Classical spins with Kitaev and compass terms on the lattice of corner-sharing octahedra, with J₁, K₁ and K₂

The infinite lattice of corner-sharing octahedra consists of the integer points (x, y, z) with exactly one odd coordinate, with metric R² = x² + y² + z². Each site has a classical unit vector S in three dimensions, and each pair of class 1 has the energy J₁ S·S′ + K₁ S_γS′_γ and each pair of class 2 has the energy K₂(n·S)(n·S′). For the separation (x, y, z) from S to S′, n is the shortest integer vector along it, and γ is the axis on which n vanishes.

class | R² | example | pairs per site
1 | 2 | (1,0,0) to (0,1,0) | 4
2 | 4 | (0,1,0) to (2,1,0), ends share 2 class-1 neighbours | 2

Bound the ground-state energy per site, E₀, for (J₁, K₁, K₂) = (−1, 3, 3), (−1, −5, −1), (3, −1, −1) and (3, 3, 1).

Decimal bounds are rounded outwards (lower ones down, upper ones up). Gaps come from the printed bounds.

The Luttinger–Tisza method relaxes |S| = 1 on every site to ⟨|S|²⟩ = 1 on average. The energy is then a quadratic form in Fourier modes, so E₀ ≥ min λ(k), where λ is the lowest eigenvalue of Λ = ½ Σ M e^(ik·r), summed over the separations r from one sublattice to another, with M the matrix of a bond S·MS′. Here k·r = ux + vy + wz, and the sublattices are those of (0,0,1), (0,1,0) and (1,0,0). The nonzero upper entries are
Λ(1x,1x) = Λ(2x,2x) = K₂ cos 2u
Λ(1x,2x) = 2J₁ cos v cos w + 2K₁ cos v cos w
Λ(1x,3x) = Λ(1z,3z) = 2J₁ cos u cos w
Λ(1y,1y) = Λ(3y,3y) = K₂ cos 2v
Λ(1y,2y) = Λ(1z,2z) = 2J₁ cos v cos w
Λ(1y,3y) = 2J₁ cos u cos w + 2K₁ cos u cos w
Λ(2x,3x) = Λ(2y,3y) = 2J₁ cos u cos v
Λ(2z,2z) = Λ(3z,3z) = K₂ cos 2w
Λ(2z,3z) = 2J₁ cos u cos v + 2K₁ cos u cos v

Symmetric points of the zone, with some exact eigenvalues, are:
k₁ = (0°, 0°, 0°): K₂ − 2J₁ − 2K₁ (×3), and six more
k₂ = (90°, 0°, 0°): −2J₁ − 2K₁ − K₂, 0, K₂ (×2), 2J₁ + 2K₁ − K₂, and four more
k₃ = (90°, 90°, 0°): −K₂ (×4), 0 (×3), K₂ (×2)
k₄ = (90°, 90°, 90°): −K₂ (×6), 0 (×3)

For (−1, 3, 3), the largest singular value of M is 2 in class 1 and 3 in class 2, so term by term E₀ ≥ −4·2 − 2·3 = −14.
In floating point, λ = −1, −7, −3, −3 at the symmetric points. The least found is −7, at k₂. A grid of N steps along each reciprocal period misses at most B(2π/N)²/8, where B sums bounds on Λ's second derivatives in those phases. With B = 21/2, the grids N = 8, 64, 8192 (refined only where needed, in interval arithmetic) each have the least λ = −7, and so prove E₀ ≥ −7.81, −7.013, −7.0001, in 1 s.
Noncoplanar spins, optimized in the 24-site cell with periods (4,0,0), (0,4,0), (0,0,4) (directions not listed), have energies per site, coupling by coupling, of (2, −6, −3) and E = −7. So −7.0001 ≤ E₀ ≤ −7. Relative to the size of the upper bound, the gaps were 100% (terms) and 0.0014% (Luttinger–Tisza, all from the grid and rounding).

For (−1, −5, −1), the largest singular value of M is 6 in class 1 and 1 in class 2, so term by term E₀ ≥ −4·6 − 2·1 = −26.
Here λ = −13.5887, −11, −1, 0 at the symmetric points. The least found is −13.5887, at k₁. With B = 21/2, the grids N = 8, 64, 8192 each have the least λ = −13.5887, and so prove E₀ ≥ −14.40, −13.602, −13.5888, in 0.4 s.
Noncoplanar spins with periods (2,0,0), (0,2,0), (0,0,2), pointing along [408,−1385,−1385] at (1,0,0); [1385,−408,−1385] at (0,1,0); [1385,−1385,−408] at (0,0,1), have energies (−3.0462, −9.5841, −0.9584) and E ≤ −13.5887. So −13.5888 ≤ E₀ ≤ −13.5887. The gaps were 91% (terms) and 0.00074% (Luttinger–Tisza, all from the grid and rounding).

For (3, −1, −1), the largest singular value of M is 3 in class 1 and 1 in class 2, so term by term E₀ ≥ −4·3 − 2·1 = −14.
Here λ = −7.1168, −6.5208, −1, 0 at the symmetric points. The least found is −7.1168, at k₁. With B = 9, the grids N = 8, 64, 8192 each have the least λ = −7.1168, and so prove E₀ ≥ −7.82, −7.128, −7.1169, in 0.7 s.
Noncoplanar spins with periods (2,0,0), (0,2,0), (0,0,2), pointing along [−1532,909,−909] at (1,0,0); [909,−1532,−909] at (0,1,0); [909,909,1532] at (0,0,1), have energies (−5.87729, −0.82637, −0.41318) and E ≤ −7.1168. So −7.1169 ≤ E₀ ≤ −7.1168. The gaps were 97% (terms) and 0.0014% (Luttinger–Tisza, all from the grid and rounding).

For (3, 3, 1), the largest singular value of M is 6 in class 1 and 1 in class 2, so term by term E₀ ≥ −4·6 − 2·1 = −26.
Here λ = −11, −13, −1, −1 at the symmetric points. The least found is −13, at k₂. With B = 27/2, the grids N = 8, 64, 8192 each have the least λ = −13, and so prove E₀ ≥ −14.1, −13.017, −13.0001, in 1 s.
Noncoplanar spins, optimized in the 24-site cell with periods (4,0,0), (0,4,0), (0,0,4) (directions not listed), have energies (−6, −6, −1) and E = −13. So −13.0001 ≤ E₀ ≤ −13. The gaps were 100% (terms) and 0.00077% (Luttinger–Tisza, all from the grid and rounding).